Dicke model of 10 + 2 qubits with a diamagnetic term

Qubits with Pauli matrices X, Y, Z form groups of N = 10 and 2, and Σₛ sums over group s. They couple to an untruncated mode through q = a + a† and yₛ = ΣₛXᵢ/√Nₛ. In units of a's quantum,
H = a†a + 0.25Σ₁Zᵢ + 2Σ₂Zᵢ + 0.1q² + 0.6qy₁ + 0.4qy₂.
Enclose the ground energy E over all spin sectors, and ⟨q²⟩.

Bounds are rounded outwards (lower ones down, upper ones up), and product states' energies are rounded up. Gaps come from the printed numbers.

With |A|² = A†A, a†a = |a − a†|²/4 + q²/4 − 1/2, so the commuting coordinates x = (q, y₁, y₂) have the potential xᵀKx/4, with K = [1.4, 1.2, 0.8; 1.2, 0, 0; 0.8, 0, 0]. The qubits' splittings are Δ = 0.5, 4. If each group were an oscillator (Holstein–Primakoff), the squared frequencies would be the eigenvalues of diag(1, 0.5, 4)(K + diag(0, 0.5, 4)), so z³ − 17.65z² + 23.47z + 6.56 = 0 and z ≈ −0.237, 1.71, 16.2. A negative root means that ⟨X⟩ = 0 is unstable at large N, so there is no estimate. A product state with ⟨X⟩ = 0.901, 0.361, and each mode in its best Gaussian state, gives E ≤ −7.3392. Ritz's method on 1023 permutation-symmetric states about ⟨X⟩ = 0 gives E ≤ −7.3937, a gain of C ≈ 0.0545.

From below, subtract |A|²/4 for one operator A on each mode and each qubit, as if the ground state were a Gaussian in x.
For a: A = (a − a†) + 1.11q + 1.03y₁ + 0.17y₂. Its commutator leaves (1.11 − 1)/2 = 0.055.
For a qubit of group 1: A = −icY + 1.08(X − y₁/√10) + (0.26q + 0.28y₁ − 0.01y₂)/√10. Its own X has the weight 1.08 + (0.28 − 1.08)/10 = 1, so c = 0.5/1 ≈ 0.50000 makes the commutator supply 0.25Z. In the sum over the group, Σ(X − y/√N)² = N − y² and its cross terms cancel, so the group costs 10(c² + 1.08²)/4 ≤ 3.541.
For a qubit of group 2: A = −icY + 2.08(X − y₂/√2) + (0.3q − 0.08y₁ + 2.07y₂)/√2. Its own X has the weight 2.08 + (2.07 − 2.08)/2 = 2.075, so c = 4/2.075 ≈ 1.9277, and the cost is 2(c² + 2.08²)/4 ≤ 4.0213.
Let W's rows be the linear forms in x that end each A. What is left of K is
K + diag(0, 1.08², 2.08²) − WᵀW = [0.0103, 0.0079, −0.0071; 0.0079, 0.0207, −0.0067; −0.0071, −0.0067, 0.0125].
That is positive semidefinite, with the nonzero pivots 0.010, 0.015, 0.0075, so E ≥ 0.055 − 3.541 − 4.0213 = −7.5073.

With more digits, and with parts of W left out:
restriction | lower bound | gap/C | time
no x in the mode's A (adiabatic) | −7.931 | 9.9 | 20 ms
W diagonal | −8.899 | 28 | 20 ms
no q in the qubits' A | −7.566 | 3.2 | 20 ms
no y in the mode's A | −7.898 | 9.3 | 20 ms
no restriction | −7.4712 | 1.4 | 20 ms

Re-optimized squares give H + 0.05q² ≥ −7.1325 and H − 0.05q² ≥ −7.9604. Subtracting E ≤ −7.3937 and dividing shows 5.224 ≤ ⟨q²⟩ ≤ 11.334 in the ground state, where a's vacuum has 1.

With one thing changed, and C taken afresh in each row:
change | product state's ⟨X⟩ | its energy | oscillator estimate | E | gap/C
mode–qubit couplings × 0.25 | 0, 0 | −6.4083920 | −6.4218691 | [−6.4218255, −6.4218184] | 5.3e-4
× 0.5 | 0, 0 | −6.40839 | −6.47184 | [−6.47038, −6.47007] | 0.0050
× 0.75 | 0.588, 0.134 | −6.464 | unstable | [−6.638, −6.617] | 0.14
× 1.5 | 0.984, 0.719 | −11.442 | unstable | [−11.531, −11.470] | 2.2
× 2 | 0.995, 0.888 | −18.320 | unstable | [−18.389, −18.334] | 3.9
each N × 4 | 0.901, 0.361 | −29.631 | unstable | [−29.757, −29.682] | 1.5
each N × 20 | 0.901, 0.361 | −148.524 | unstable | [−148.648, −148.574] | 1.5